A massless particle in a rounded exponential well: local-energy bounds for a nonlocal operator

In the continuum in three dimensions (ħ = c = 1), H = |p| + V(r), where |p| = √(−∇²) and V = −4(1 + r)e^(−r). Bound the lowest level E for ℓ = 0 and ℓ = 1. Gaps are relative to the binding energy.

Bounds are rounded outwards (lower ones down, upper ones up). Gaps come from the printed numbers.

Dividing out r^ℓ turns each sector into the radial problem in D = 3 + 2ℓ dimensions. The kernel of |p| is negative off the diagonal, so Barta's inequality survives: E ≥ inf L, with L = V + (|p|ψ)/ψ, for any positive ψ. Take ψ = z^h Q(z), with z = a²/(a² + r²), h = (D + 1)/2 and a polynomial Q. Since z^h is the Poisson kernel, |p| acts on it by a derivative in a, and further derivatives give |p|z^(h+j) = z^h Tⱼ(z)/a, with T₀ = 2hz − 1 and Tⱼ₊₁ = Tⱼ + [Tⱼ/2 − (1 − z)(hTⱼ + zTⱼ′)]/(h + j). For each number of terms, a is chosen anew and linear programs choose Q, which is rounded to integers, and interval arithmetic proves each infimum. The tables show L at a few radii, the Ritz upper bound from the same functions, and the gap between the two bounds.

For ℓ = 0, D = 3, and the recursion starts with T₀ = −1 + 4z, T₁ = −1/4 − 2z + 6z², T₂ = −1/8 − z/2 − 3z² + 8z³ and T₃ = −5/64 − z/4 − 3z²/4 − 4z³ + 10z⁴.
- a = 1.2 and Q = 1 give L = V + (−5 + 20z)/6 ≥ −1.82, tightest at r ≈ 1.1. This ψ has ⟨|p|⟩ = 5/4 and ⟨V⟩ ≈ −2.9448.
- a = 1.5 and Q = 1 + z give L = V + (−5 + 8z + 24z²)/(6Q) ≥ −1.759, tightest at r ≈ 0.91.
- a = 1.5 and Q = 4 + 27z − 8z² give L = V + (−39 − 136z + 744z² − 256z³)/(6Q) ≥ −1.732, tightest at r ≈ 0 and 1.3.
- a = 1.2 and Q = 4 + 18z − 26z² + 11z³ give L = V + (−1955 − 3120z + 56880z² − 80640z³ + 35200z⁴)/(384Q) ≥ −1.723, tightest at r ≈ 0.56 and 1.4.
- a = 1.5 and Q = 6 + 29z + 73z² − 153z³ + 109z⁴ − 26z⁵ give L ≥ −1.7086, tightest at r ≈ 0.78 and 1.6.
terms | L(0.2) | L(0.5) | L(1) | L(2) | L(5) | lower | upper | gap | lower bound's time
1 | −1.52 | −1.63 | −1.81 | −1.58 | −0.81 | −1.82 | −1.694 | 7.4% | 9 ms
2 | −1.742 | −1.741 | −1.757 | −1.503 | −0.805 | −1.759 | −1.7027 | 3.3% | 0.2 s
3 | −1.717 | −1.694 | −1.719 | −1.670 | −1.384 | −1.732 | −1.7051 | 1.6% | 0.3 s
4 | −1.661 | −1.721 | −1.709 | −1.667 | −1.207 | −1.723 | −1.7051 | 1.0% | 0.2 s
6 | −1.7016 | −1.7043 | −1.7071 | −1.7032 | −1.553 | −1.7086 | −1.70521 | 0.20% | 0.4 s
With up to eight terms Ritz reaches −1.70521, which leaves a gap of 0.20% of the binding energy, itself about 1.71.

For ℓ = 1, D = 5, and the recursion starts with T₀ = −1 + 6z, T₁ = −1/6 − 2z + 8z², T₂ = −1/16 − 3z/8 − 3z² + 10z³ and T₃ = −1/32 − 3z/20 − 3z²/5 − 4z³ + 12z⁴.
- a = 1.5 and Q = 1 give L = V + (−2 + 12z)/3 ≥ −0.899, tightest at r ≈ 1.5. This ψ has ⟨|p|⟩ = 5/3 and ⟨V⟩ ≈ −2.4977.
- a = 1.5 and Q = 4 − z give L = V + (−23 + 156z − 48z²)/(9Q) ≥ −0.874, tightest at r ≈ 1.3.
- a = 1.2 and Q = 12 − 16z + 7z² give L = V + (−2345 + 24330z − 35760z² + 16800z³)/(288Q) ≥ −0.857, tightest at r ≈ 0.77 and 1.5.
- a = 1.5 and Q = 11 + 31z − 48z² + 21z³ give L = V + (−6635 + 9048z + 182112z² − 270720z³ + 120960z⁴)/(720Q) ≥ −0.8424, tightest at r ≈ 0.79 and 1.6.
- a = 2 and Q = 15 + 25z + 102z² + 39z³ − 169z⁴ + 110z⁵ give L ≥ −0.8379, tightest at r ≈ 1.1.
terms | L(0.25) | L(0.8) | L(1.5) | L(3) | L(8) | lower | upper | gap | lower bound's time
1 | −0.669 | −0.788 | −0.898 | −0.663 | −0.543 | −0.899 | −0.8310 | 8.1% | 7 ms
2 | −0.835 | −0.843 | −0.866 | −0.613 | −0.510 | −0.874 | −0.8312 | 5.1% | 0.2 s
3 | −0.623 | −0.854 | −0.856 | −0.666 | −0.556 | −0.857 | −0.8331 | 2.9% | 0.2 s
4 | −0.7948 | −0.8423 | −0.8414 | −0.7528 | −0.7214 | −0.8424 | −0.83439 | 0.96% | 0.3 s
6 | −0.8251 | −0.8329 | −0.8359 | −0.8185 | −0.7513 | −0.8379 | −0.83442 | 0.42% | 0.4 s
With up to eight terms Ritz reaches −0.83442, which leaves a gap of 0.42% of the binding energy, itself about 0.835.

The step from ℓ = 0 to ℓ = 1 is between 0.8673 and 0.8742.